Cutting a 10-site piece of the triangular lattice into fragments: lower bounds in the Hubbard model

The sites, with one orbital each, lie on a triangular grid:

   1   2   3       4
 5       6   7   8   9
                  10

The 13 nearest-neighbour bonds are 1–2–3, 6–7–8–9–10, 1–5, 2–6, 3–6, 3–7, 4–8, 4–9 and 8–10. The Hamiltonian is H = −t Σ hᵢⱼ + U Σ nᵢ↑nᵢ↓, where hᵢⱼ = Σσ (c†ᵢσ cⱼσ + h.c.) hops along a bond. Here t = 1 and U = 4, so energies are in units of t.

We bound E₀, the lowest energy of this finite lattice model with eight electrons, using interacting pieces of at most five sites.

Bounds are rounded outwards (lower ones down, upper ones up), unless marked “about”. Gaps and percentages come from the printed numbers.

From above, the best determinant found, with Sᶻ = 1, gives −8.257 and a Lanczos vector of spin 1 over 44,100 determinants gives E₀ ≤ −9.322, with a hopping energy of −11.8. For a lower bound, put xᵢ = nᵢ − 1 and qᵢ = xᵢ²/2. Since Σxᵢ = −2, the on-site terms equal 4Σqᵢ − 4, and any multiple μ(Σxᵢ + 2) can be subtracted. If H is cut into pieces, E₀ is at least the sum of their lowest eigenvalues, each taken over all electron numbers N and spins S (Anderson's bound).

Start with the stars (a site and its neighbours). A piece that lies inside a larger one is dropped. Each term is shared equally among those of the five pieces that contain it. Here μ = −1.2, which leaves a constant of −1.6. Like pieces share a row.

piece | how many | N, S | energy ≥
−0.5(h₁₂ + h₂₃ + h₂₆) − (1/3)h₃₆ + 2q₁ + (4/3)(q₂ + q₃ + q₆) + 0.6x₁ + 0.4(x₂ + x₃ + x₆) | 2 | 3, 1/2 | −1.377
−0.5h₁₂ − h₁₅ + 2q₁ + (4/3)q₂ + 4q₅ + 0.6x₁ + 0.4x₂ + 1.2x₅ | 1 | 3, 1/2 | −1.171
−0.5(h₂₃ + h₂₆ + h₃₇ + h₆₇) − (1/3)h₃₆ + (4/3)(q₂ + q₃ + q₆ + q₇) + 0.4(x₂ + x₃ + x₆ + x₇) | 1 | 3, 1/2 | −1.625
−(h₄₈ + h₄₉ + h₈₉ + h₈,₁₀ + h₉,₁₀) − 0.5h₇₈ + 4(q₄ + q₉ + q₁₀) + (4/3)q₇ + 2q₈ + 1.2(x₄ + x₉ + x₁₀) + 0.4x₇ + 0.6x₈ | 1 | 4, 1 | −3.476

So E₀ ≥ −1.6 − 2×1.377 − 1.171 − 1.625 − 3.476 = −10.626. The pieces' ground states disagree: ⟨h₂₃⟩ is 0.92 in {2, 3, 6, 7} but 1.17 in {1, 2, 3, 6} (the symmetry-averaged trial state has 0.85), and ⟨q₇⟩ is 0.034 in {4, 7, 8, 9, 10} but 0.215 in {3, 6, 7, 8} (the trial state has 0.148). Moving a little of a term to the piece where it contributes the higher energy raises the sum.

The next table tunes the shares, then adds a free-electron piece that spans the whole graph (its minimum is −Σ|one-electron levels|), and then lets overlapping pieces trade terms Sᵢ·Sⱼ, xᵢxⱼ and longer hops that cancel in the sum. Each entry has its own tuned μ. A linking piece is a bond that those rings miss, with its neighbours if that makes at most six.

pieces | how many | sites in each | equal | tuned | free piece | trades | gap/hopping energy | seconds
bonds | 13 | 2 | −17.14 | −16.85 | −12.05 | −12.05 | 23% | 0.9
stars | 5 | 3–5 | −10.62 | −9.90 | −9.90 | −9.85 | 4.5% | 2.0
connected triples | 16 | 3 | −13.83 | −12.57 | −11.26 | −10.85 | 13% | 1.7
connected sets of four | 19 | 4 | −12.90 | −10.26 | −10.24 | −10.00 | 5.7% | 4.0
fused triangles (joined in pairs where they share a bond) with linking pieces | 4 | 2–5 | −11.33 | −10.64 | −10.31 | −10.17 | 7.2% | 1.5

For the stars, the three steps remove 55%, 0% and 4% of the equal shares' gap. Without the free piece, the tuned bonds do worse than simply dropping U, which gives about −13.41.

Here is a whole certificate on the stars, with the shares from the column “tuned” rounded. Here μ = −1.05, which leaves a constant of −1.9. One piece is left with no terms. A piece's slack is its mean in the trial state less its bound.

piece | copies | N, S | energy ≥ | slack
−0.2h₁₂ − 0.15(h₂₃ + h₂₆) − 0.05h₃₆ + 0.15q₁ + 1.1q₂ + 0.2(q₃ + q₆) + 0.05x₁ + 0.2x₂ | 1 | 4, 0 | −0.334 | 0.098
−0.8h₁₂ − h₁₅ + 3.85q₁ + 1.5q₂ + 4q₅ + x₁ + 0.5x₂ + 1.05x₅ | 1 | 3, 1/2 | −1.208 | 0.115
−0.85(h₂₃ + h₂₆) − 0.95h₃₆ − (h₃₇ + h₆₇) + 1.4q₂ + 3.8(q₃ + q₆) + 3.65q₇ + 0.35x₂ + 1.05(x₃ + x₆) + 0.8x₇ | 1 | 3, 1/2 | −2.957 | 0.240
−(h₄₈ + h₄₉ + h₇₈ + h₈₉ + h₈,₁₀ + h₉,₁₀) + 4(q₄ + q₈ + q₉ + q₁₀) + 0.35q₇ + 1.05(x₄ + x₈ + x₉ + x₁₀) + 0.25x₇ | 1 | 5, 1/2 | −3.523 | 0.146

So E₀ ≥ −1.9 − 0.334 − 1.208 − 2.957 − 3.523 = −9.922. The slacks add up to 0.599, which is this certificate's gap up to rounding, and 40% of that lies in the piece on {2, 3, 6, 7}. The best entry in the table of all the cuts gives −9.85 ≤ E₀ ≤ −9.322.